Ising model on the square lattice, with J₁, J₂, J₃, J₄ and J₅

The infinite square lattice consists of the integer points (x, y), with metric R² = x² + y². Each site has a spin σ = ±1, and H = Σ J σᵢσⱼ, counting each pair once, with couplings labelled by symmetry class.

class | R² | example | pairs per site
1 | 1 | (0,0) to (1,0) | 2
2 | 2 | (0,0) to (1,1) | 2
3 | 4 | (0,0) to (2,0) | 2
4 | 5 | (0,0) to (2,1) | 4
5 | 8 | (0,0) to (2,2) | 2

Bound the ground-state energy per site, E₀, for (J₁, J₂, J₃, J₄, J₅) = (3, −2, 2, −1, −1), (−3, −2, 1, 1, 1), (5, 2, −2, −1, −1) and (3, 1, 1, −1, 1).

With spatial averages C = ⟨σᵢσⱼ⟩, the energy per site is E = 2J₁C₁ + 2J₂C₂ + 2J₃C₃ + 4J₄C₄ + 2J₅C₅. An inequality that holds in every state of a small cluster can be averaged over all the cluster's symmetry images. That makes it a linear constraint on these moments in any configuration, periodic or not. Below, a, b, c, … are the values on a cluster's sites, in order, and brackets give the classes of their pairs. Each step adds a constraint that the last optimum violates, and minimizes E again. The steps were picked from a wider search, with the final certificate known.

For (3, −2, 2, −1, −1), E = 6C₁ − 4C₂ + 4C₃ − 4C₄ − 2C₅. Term by term, E ≥ −20 at the moments (C₁, C₂, C₃, C₄, C₅) = (−1, 1, −1, 1, 1).
On the triangle a (0,0), b (1,0), c (2,1) [ab in class 1; bc in 2; ac in 4], ⟨(a+b−c)²⟩ = 3 + 2C₁ − 2C₂ − 2C₄ ≥ 1, as the sum is odd, so L₁ = 1 + C₁ − C₂ − C₄ ≥ 0. It was −2 at the last optimum; now linear programming gives E ≥ −12 at (−1, 1, −1, −1, 1).
On the straight row a (0,0), b (1,0), c (2,0) [ab, bc in 1; ac in 3], (a+b+c)² ≥ 1 gives L₂ = 1 + 2C₁ + C₃ ≥ 0. It was −2; now E ≥ −10 at (0, 1, −1, 0, 1).
On (0,0), (2,0), (1,1) [ac, bc in 2; ab in 3], (a+b−c)² ≥ 1 gives L₃ = 1 − 2C₂ + C₃ ≥ 0. It was −2, but (0, 0, −1, 1, 1) still reaches −10.
On (0,0), (2,0), (1,2) [ab in 3; ac, bc in 4], (a+b−c)² ≥ 1 gives L₄ = 1 + C₃ − 2C₄ ≥ 0. It was −2; now E ≥ −8 at (−1/3, 1/3, −1/3, 1/3, 1).
On (0,0), (1,0), (2,2) [ab in 1; bc in 4; ac in 5], (a+b−c)² ≥ 1 gives L₅ = 1 + C₁ − C₄ − C₅ ≥ 0. It was −2/3; now E ≥ −20/3 at (−1/3, 1/3, −1/3, 1/3, 1/3).
The certificate is E + 20/3 = (2/3)L₁ + (5/3)L₂ + (5/3)L₃ + (2/3)L₄ + 2L₅, in which no term is negative. From above, a search of periodic cells suggests σ = +1 only where x − y ≡ 0 mod 3 (3-site cell). Per cell 4 of 6, 2 of 6, 4 of 6, 4 of 12 and 2 of 6 pairs are antiparallel, which matches the optimum, so E₀ = −20/3.
Relative to the ordering energy (a uniformly random configuration’s energy minus this one’s), 20/3, the gap went 200%, 80%, 50%, 50%, 20%, 0, and dropping one constraint reopens it to 20% (L₁), 50% (L₂), 50% (L₃), 20% (L₄) or 20% (L₅). For general couplings the multipliers are (2J₁ − 2J₂ − 4J₃ − 4J₄ + 4J₅)/3 on L₁, (2J₁ + J₂ + 2J₃ + 2J₄ + J₅)/3 on L₂, (2J₃ + 2J₄ − J₁ − 2J₂ − 2J₅)/3 on L₃, (J₂ + 2J₃ + J₅ − J₁ − 4J₄)/3 on L₄ and −2J₅ on L₅. Varying J₅ alone, the proof holds for −3/2 ≤ J₅ ≤ 0. Below −3/2 the structure is beaten by σ = −1 only where x − y ≡ 0, 1 mod 4 (4-site cell), with moments (0, 0, −1, 0, 1).

For (−3, −2, 1, 1, 1), E = −6C₁ − 4C₂ + 2C₃ + 4C₄ + 2C₅. With L₁ to L₅, E ≥ −14 at (1, 1, 1, −1, −1).
On the sites of L₁, (a−b+c)² ≥ 1 gives L₆ = 1 − C₁ − C₂ + C₄ ≥ 0. It was −2; now E ≥ −10 at (1, 0, −1, 0, −1).
On the sites of L₂, (a−b+c)² ≥ 1 gives L₇ = 1 − 2C₁ + C₃ ≥ 0. It was −2; now E ≥ −8 at (0, 0, −1, −1, −1).
On (0,0), (2,0), (0,2) [ab, ac in 3; bc in 5], (a+b+c)² ≥ 1 gives L₈ = 1 + 2C₃ + C₅ ≥ 0. It was −2; now E ≥ −7 at (1/2, 1/2, 0, 0, −1).
The certificate is E + 7 = 4L₆ + L₇ + (1/2)L₈ + (3/2)(1 + C₅). Take σ = −1 only where y ≡ 0, 1 mod 4 (4-site cell). Per cell 2 of 8, 4 of 8, 4 of 8, 12 of 16 and 8 of 8 pairs are antiparallel, and the moments are (1/2, 0, 0, −1/2, −1), so E₀ = −7.
Relative to the ordering energy, 7, the gap went 100%, 43%, 14%, 0, and dropping one constraint reopens it to 100% (L₆), 14% (L₇) or 14% (L₈). The simpler choice of σ = +1 everywhere has moments (1, 1, 1, 1, 1), so the certificate's nonzero terms are L₈ = 4 and 1 + C₅ = 2, and it lies (1/2)·4 + (3/2)·2 = 5 above the lower bound.

For (5, 2, −2, −1, −1), E = 10C₁ + 4C₂ − 4C₃ − 4C₄ − 2C₅. With L₁ to L₈, E ≥ −20 at (−1, −1, 1, 1, −1).
On (0,0), (1,0), (0,1) [ab, ac in 1; bc in 2], (a+b+c)² ≥ 1 gives L₉ = 1 + 2C₁ + C₂ ≥ 0. It was −2; now E ≥ −12 at (−1/3, −1/3, 1, 1, −1/3).
On the sites of L₈, (b+c−a)² ≥ 1 gives L₁₀ = 1 − 2C₃ + C₅ ≥ 0. It was −4/3; now E ≥ −10 at (0, −1, 1, 0, 1).
The certificate is E + 10 = 4L₅ + 3L₉ + 2L₁₀ + (1 + C₂). Take σ = −1 only where y ≡ 0 mod 2 (2-site cell). Per cell 2 of 4, 4 of 4, 0 of 4, 4 of 8 and 0 of 4 pairs are antiparallel, which matches the optimum, so E₀ = −10.
Relative to the ordering energy, 10, the gap went 100%, 20%, 0, and dropping one constraint reopens it to 47% (L₅), 60% (L₉) or 20% (L₁₀). For general couplings the multipliers are −4J₄ on L₅, J₁ + 2J₄ on L₉, 2J₅ − 4J₄ on L₁₀, 2J₂ − J₁ − 2J₄ on (1 + C₂) and 8J₄ − 2J₃ − 4J₅ on (1 − C₃). Varying J₅ alone, the proof holds for −2 ≤ J₅ ≤ −1.

For (3, 1, 1, −1, 1), E = 6C₁ + 2C₂ + 2C₃ − 4C₄ + 2C₅. With L₁ to L₁₀, E ≥ −7 at (−1/2, 0, 0, 1/2, −1).
The certificate is E + 7 = (1/2)L₁ + (1/4)L₂ + (7/4)L₄ + (5/2)L₉ + 2(1 + C₅). Take σ = −1 only where 2x + y ≡ 0, 1 mod 4 (4-site cell). Per cell 6 of 8, 4 of 8, 4 of 8, 4 of 16 and 8 of 8 pairs are antiparallel, which matches the optimum, so E₀ = −7.
Relative to the ordering energy, 7, dropping one constraint reopens the gap to 24% (L₄) or 29% (L₉). Dropping just L₁ or L₂ costs nothing. As C₂ = −(1/2)L₁ − (1/4)L₂ + (1/4)L₄ + (1/2)L₉, any configuration within ε of E₀ has −ε ≤ C₂ ≤ (1/5)ε.

The searches whose results were kept took 0.4 s.